The spectral gap from a supersymmetric partner

(a) On the line let W = x³/2 + 3x/2 − 3/2 and H₋ = −d²/dx² + W² − W′. Its gap Δ is the slowest relaxation rate of the diffusion dX = −2W(X)dt + √2·dB. Bound Δ.
(b) As in (a), with W = x³ + 3x/2 − 3/2.

Bounds are rounded outwards (lower ones down, upper ones up). Percentages come from the rounded numbers as printed.

(a) With Q = d/dx + W, H₋ = Q†Q annihilates the normalizable exp(−∫W). QQ† has the same spectrum without that zero, so Δ is the lowest level of H = QQ† = −d²/dx² + V, with V = W² + W′. Here V = x⁶/4 + 3x⁴/2 − 3x³/2 + 15x²/4 − 9x/2 + 15/4.

As H = H₋ + 2W′ and
  2W′ − 3 = 3x² ≥ 0
the Bakry–Émery bound is Δ ≥ 3.

For real w(x), integrating ‖ψ′ + wψ‖² by parts gives H = A†A + U, with A = d/dx + w and U = V + w′ − w². As A†A ≥ 0, Δ ≥ inf U, and a number lies under U if the difference can be written with no negative term.

With w = ax², U = x⁶/4 + (3/2 − a²)x⁴ − 3x³/2 + 15x²/4 + (2a − 9/2)x + 15/4, and inf U is largest near a = 1.53. For w = 4x²/3,
  w′ = 8x/3 and w² = 16x⁴/9
  U = x⁶/4 − 5x⁴/18 − 3x³/2 + 15x²/4 − 11x/6 + 15/4
  U − 41/12 = (x − 1/3)²[(x − 1)²[(1/4)(x + 4/3)² + 55/144] + (1/16)(x − 143/27)² + 124/3159] + (512/9477)(x + 85/96)² ≥ 0
so Δ ≥ 41/12 > 3.416.

No orthogonality is needed for an upper bound on the partner. Take ψ = φ = e^(−3(x − 1/2)²/2), so that ψ′/φ = 3/2 − 3x. Averaging over the normalized φ², x is Gaussian with mean 1/2 and variance 1/6, so ⟨x⟩ = 1/2, ⟨x²⟩ = 5/12, ⟨x³⟩ = 3/8, ⟨x⁴⟩ = 19/48 and ⟨x⁶⟩ = 319/576. Then
  kinetic = ⟨9x² − 9x + 9/4⟩ = 15/4 − 9/2 + 9/4 = 3/2
  potential = ⟨x⁶/4 + 3x⁴/2 − 3x³/2 + 15x²/4 − 9x/2 + 15/4⟩ = 319/2304 + 19/32 − 9/16 + 25/16 − 9/4 + 15/4 = 7447/2304
and Δ ≤ 3/2 + 7447/2304 = 10903/2304 < 4.733.

So 3.416 ≤ Δ ≤ 4.733, a gap of 28% of Δ itself. Numerically (uncertified) Δ ≈ 4.6718. On the same scale the lower bounds 3.000 and 3.416 miss it by 36% and 27%, and the upper by 1.3%.

(b) Here V = x⁶ + 3x⁴ − 3x³ + 21x²/4 − 9x/2 + 15/4.

As H = H₋ + 2W′ and
  2W′ − 3 = 6x² ≥ 0
the Bakry–Émery bound is Δ ≥ 3.

With w = ax², U = x⁶ + (3 − a²)x⁴ − 3x³ + 21x²/4 + (2a − 9/2)x + 15/4, and inf U is largest near a = 2.25. For w = 2x²,
  w′ = 4x and w² = 4x⁴
  U = x⁶ − x⁴ − 3x³ + 21x²/4 − x/2 + 15/4
  U − 11/3 = x⁶ − x⁴ − 3x³ + 21x²/4 − x/2 + 1/12 = (3/4)(x − 1/3)² + x²(x − 1)²[(x + 1)² + 5/6] + (1/6)x²(x − 4)² ≥ 0
so Δ ≥ 11/3 > 3.66.

Take ψ = φ = e^(−3(x − 1/3)²/2), so that ψ′/φ = 1 − 3x. Averaging over the normalized φ², x is Gaussian with mean 1/3 and variance 1/6, so ⟨x⟩ = 1/3, ⟨x²⟩ = 5/18, ⟨x³⟩ = 11/54, ⟨x⁴⟩ = 67/324 and ⟨x⁶⟩ = 1403/5832. Then
  kinetic = ⟨9x² − 6x + 1⟩ = 5/2 − 2 + 1 = 3/2
  potential = ⟨x⁶ + 3x⁴ − 3x³ + 21x²/4 − 9x/2 + 15/4⟩ = 1403/5832 + 67/108 − 11/18 + 35/24 − 3/2 + 15/4 = 5771/1458
and Δ ≤ 3/2 + 5771/1458 = 3979/729 < 5.46.

So 3.66 ≤ Δ ≤ 5.46, a gap of 33% of Δ itself. Numerically (uncertified) Δ ≈ 5.414. On the same scale the lower bounds 3.00 and 3.66 miss it by 45% and 32%, and the upper by 0.85%.